Certified correlations of a spin-(3/2, ½, ½) Heisenberg strip with three sites, two triangles and two pentagons per cell

Each cell n ∈ ℤ has spins aₙ, bₙ and cₙ of lengths 3/2, ½ and ½ (ħ = 1), and

H = Σₙ [aₙ·bₙ + aₙ·aₙ₊₁ + aₙ·bₙ₊₁ + bₙ·aₙ₊₁ + bₙ·cₙ + cₙ·cₙ₊₁].

Bound the mean of O = aₙ·aₙ₊₁, averaged over n, in every ground state, and then other correlations.

Bounds, including those on probabilities, are rounded outwards (lower ones down, upper ones up). Widths and probabilities come from the printed bounds.

The spectrum of O runs from −3.75 to 2.25. A matrix-product state of bond dimension χ = 48 has energy at most U = −4.4253 per cell. A ground state of H is a trial state for H + tΣₙO, so if that operator's energy is at least L(t), then t⟨O⟩ ≥ L(t) − U.

For t = −1, that operator is the sum of the translates of

K = 0.5 a₁·b₁ + 0.5 a₂·b₂ + a₁·b₂ + b₁·a₂ + 0.5 b₁·c₁ + 0.5 b₂·c₂ + c₁·c₂.

The lowest sectors of K begin at −3.241 for total spin 1, −3.855 for 2 and −3.057 for 3. So ⟨O⟩ ≤ (−3.855 + 4.4253)/(−1) ≤ −0.570.

Averaged over translations, any state's density matrix on the consecutive sites c₁, a₂, b₂, c₂, a₃, b₃, c₃, a₄, b₄ (written c₁…b₄) has equal marginals on its first and last six spins. Minimizing the energy over all such matrices, at round values of t picked with hindsight from the optimization below, gives:

t | L(t) | ⟨O⟩
−1 | −3.290 | ≤ −1.135
−0.5 | −3.314 | ≤ −2.222
−0.2 | −4.1113 | ≤ −1.570
2 | −10.331 | ≥ −2.953
5 | −19.138 | ≥ −2.943
10 | −34.022 | ≥ −2.960

With t optimized for each side, and shown rounded, the interval closes as follows. Each row rests on separate certificates, which are not printed. At infinite t, H drops out, which leaves a bound on O alone, such as an end of its spectrum. Widths are fractions of the operator's spectral range.

best cluster tried of each length, by L(0) | L(0) | best t (lower, upper) | ⟨O⟩ | width | time
a₁…c₂ | −5.816 | ∞, −0.7607 | −3.75 to −1.243 | 42% | 0.2 s
a₁…a₃ | −4.982 | 19.7, −0.67198 | −2.989 to −1.998 | 17% | 0.5 s
c₁…a₄ | −4.769 | 14.6, −0.667 | −2.978 to −2.304 | 11% | 1 s
c₁…b₄ | −4.655 | 3.5, −0.669 | −2.939 to −2.314 | 10% | 5 s

Without any U, c₁…b₄ allows −3.001 to 2.25; with U = −3.49999 (χ = 1), −3.001 to −0.982; with U = −3.996 (χ = 2), −2.998 to −1.683; with U = −4.218 (χ = 4), −2.980 to −2.007; with U = −4.363 (χ = 8), −2.955 to −2.221.

The same method bounds other means. The last two columns, from the density matrix that gives L(0) and from the trial state, are uncertified.

operator | spectral range | proved on c₁…b₄ | width | at L(0) | trial state
aₙ·bₙ | 2 | 0.172 to 0.75 | 29% | 0.664 | 0.662
aₙ·aₙ₊₁ | 6 | −2.939 to −2.314 | 10% | −2.735 | −2.626
aₙ·bₙ₊₁ | 2 | −1.199 to −0.475 | 36% | −0.931 | −0.875
bₙ·aₙ₊₁ | 2 | −1.198 to −0.462 | 37% | −0.923 | −0.876
bₙ·cₙ | 1 | −0.603 to 0.067 | 67% | −0.304 | −0.331
cₙ·cₙ₊₁ | 1 | −0.501 to −0.165 | 34% | −0.426 | −0.380
cₙ·aₙ₊₁ | 2 | −0.298 to 0.75 | 52% | 0.495 | 0.552
aₙ·cₙ | 2 | −0.986 to 0.279 | 63% | −0.502 | −0.537
cₙ·bₙ₊₁ | 1 | −0.104 to 0.25 | 35% | 0.175 | 0.186

These averages over n have consequences. The term aₙ·bₙ has a positive mean energy, at least 0.172. The spins aₙ and aₙ₊₁ are entangled for at least some n, as −2.314 < −2.25, the limit for separable states. The spins aₙ and bₙ₊₁ add up to 1 with mean probability 61.2 to 97.5%. The spins bₙ and aₙ₊₁ add up to 1 with mean probability 60.6 to 97.4%. The signs of ⟨bₙ·cₙ⟩, ⟨cₙ·aₙ₊₁⟩, ⟨aₙ·cₙ⟩ and ⟨cₙ·bₙ₊₁⟩ stay open.